One electron in FH₃¹¹⁺, with neighbouring nuclei 0.5 bohr apart

Nuclei of charges 9, 1, 1 and 1 are fixed with the last three 0.5 bohr from the first, along perpendicular axes. In atomic units and in the continuum, an electron has h = −∇²/2 − Σ Zₖ/rₖ. Bound its lowest level E.

Final and intermediate bounds are rounded outwards (lower ones down, upper ones up), with their coefficients rounded in the safe direction and distances between nuclei down. Gaps come from the printed bounds.

1. The united atom. With kinetic shares 3/4, 1/12, 1/12, 1/12, h is an average of atoms of charge 12, so E ≥ −12²/2 = −72.

2. One function on each nucleus. With K = (κ² − ∇²)/2, each 1/rₖ is K/κ on e^(−κrₖ) and at most K/(2κ) on its K-orthogonal complement (Coulomb Sturmians). In K's inner product their normalized overlap is S = (1 + κd)e^(−κd) at distance d. So h's nth level is at least −κ²/2 if Σ Zₖ + λₙ ≤ 2κ, where λₙ is the nth largest eigenvalue of SₖₗZₗ.
At κ = 10.6, S is at most 0.0315 (d = 0.5) and 0.0048 (d = 0.5√2), and λ₁ is at most the largest row sum with the weights 1, 0.035, 0.035, 0.035:
nucleus 1: 9 + 0.105·0.0315 ≤ 9.004
nuclei 2, 3 and 4: 1 + (9·0.0315 + 0.07·0.0048)/0.035 ≤ 9.110
As 12 + 9.110 ≤ 2·10.6, E ≥ −10.6²/2 = −56.18.

3. A ball around each nucleus. For any vector field F, −∇² ≥ div F − F². Take F outward, of size Z(1 − x²) with x = r/a, in disjoint balls of radius a, and zero outside. In a ball that leaves the potential −W, with W ≤ Z²(1 − x²)²/2 + 2Zx/a + Σ Zₖ/(dₖ − ax), summed over the other nuclei at distances dₖ. That sum is convex, so it lies below its chord. The resulting quartic is convex for x ≥ 0.6, and below that x² − x⁴/2 ≥ 0.82x². Outside the balls the attraction is harmonic, so it peaks on a surface, where it's below W. Hence E ≥ −max W.
Nucleus 1, a = 0.35: the chord runs from 3/0.5 = 6 to 3/0.15 = 20, so
W ≤ 46.5 + 65.43x − 81x² + 81x⁴/2 ≤ max(46.5 + 65.43²/(4·66.42), 71.43) = 71.43.
Nuclei 2, 3 and 4, a = 0.15: the chord runs from 9/0.5 + 2/0.7071 ≤ 20.83 to 9/0.35 + 2/0.5571 ≤ 29.31, so
W ≤ 21.33 + 21.82x − x² + x⁴/2 ≤ max(21.33 + 0.6·21.82 − 0.36·0.82, 42.65) = 42.65.
So E ≥ −71.43.

4. A trial state. Put e^(−s) at nucleus 1, with s = 9r. Its kinetic energy is (1/2)·9², and its potential is 9·v(s), with v = 1/s − (1/s + 1)e^(−2s).
Charge 9 at the centre: v = 1.
Charge 3 at distance 0.5: s = 4.5 and v ≥ 0.22207.
So E ≤ (1/2)·9² − 9·(9 + 3·0.22207) ≤ −46.49.

Result: −56.18 ≤ E ≤ −46.49. Relative to the trial state's total binding, 46.49, the gaps are 54.9% (united atom), 20.8% (Sturmians) and 53.6% (balls). The nuclei repel by 27/0.5 + 3/(0.5√2) ≥ 58.24, so the total is at least 2.06, above the −81/2 of separated nuclei.

Second case. Nuclei of charges 9, 1, 1 and 1 are fixed with the last three 1.65 bohr from the first, along perpendicular axes.

1. The united atom. As in the last case.

2. A ball around each nucleus.
Nucleus 1, a = 1.155: the chord runs from 3/1.65 ≤ 1.819 to 3/0.495 ≤ 6.061, so
W ≤ 42.319 + 19.83x − 81x² + 81x⁴/2 ≤ max(42.319 + 19.83²/(4·66.42), 21.649) ≤ 43.80.
Nuclei 2, 3 and 4, a = 0.495: the chord runs from 9/1.65 + 2/2.333 ≤ 6.312 to 9/1.155 + 2/1.838 ≤ 8.881, so
W ≤ 6.812 + 6.610x − x² + x⁴/2 ≤ max(6.812 + 0.6·6.610 − 0.36·0.82, 12.922) ≤ 12.93.
So E ≥ −43.8.

3. A trial state. Put e^(−s) at nucleus 1, with s = 9r. Its kinetic energy is (1/2)·9², and its potential is 9·v(s), with v = 1/s − (1/s + 1)e^(−2s).
Charge 9 at the centre: v = 1.
Charge 3 at distance 1.65: s = 14.85 and v ≥ 0.067340.
So E ≤ (1/2)·9² − 9·(9 + 3·0.067340) ≤ −42.31.

Result: −43.8 ≤ E ≤ −42.31. Relative to the trial state's total binding, 42.31, the gaps are 70.2% (united atom) and 3.5% (balls). The nuclei repel by 27/1.65 + 3/(1.65√2) ≥ 17.64, so the total is at least −26.16, above the −81/2 of separated nuclei.

Third case. Nuclei of charges 9, 1, 1 and 1 are fixed with the last three 3 bohr from the first, along perpendicular axes.

1. The united atom. As in the last case.

2. A ball around each nucleus.
Nucleus 1, a = 2.1: the chord runs from 3/3 = 1 to 3/0.9 ≤ 3.334, so
W ≤ 41.5 + 10.91x − 81x² + 81x⁴/2 ≤ max(41.5 + 10.91²/(4·66.42), 11.91) ≤ 41.95.
Nuclei 2, 3 and 4, a = 0.9: the chord runs from 9/3 + 2/4.242 ≤ 3.472 to 9/2.1 + 2/3.342 ≤ 4.885, so
W ≤ 3.972 + 3.636x − x² + x⁴/2 ≤ max(3.972 + 0.6·3.636 − 0.36·0.82, 7.108) ≤ 7.11.
So E ≥ −41.95.

3. A trial state. Put e^(−s) at nucleus 1, with s = 9r. Its kinetic energy is (1/2)·9², and its potential is 9·v(s), with v = 1/s − (1/s + 1)e^(−2s).
Charge 9 at the centre: v = 1.
Charge 3 at distance 3: s = 27 and v ≥ 0.037037.
So E ≤ (1/2)·9² − 9·(9 + 3·0.037037) ≤ −41.49.

Result: −41.95 ≤ E ≤ −41.49. Relative to the trial state's total binding, 41.49, the gaps are 73.5% (united atom) and 1.1% (balls). The nuclei repel by 27/3 + 3/(3√2) ≥ 9.70, so the total is at least −32.25, above the −81/2 of separated nuclei.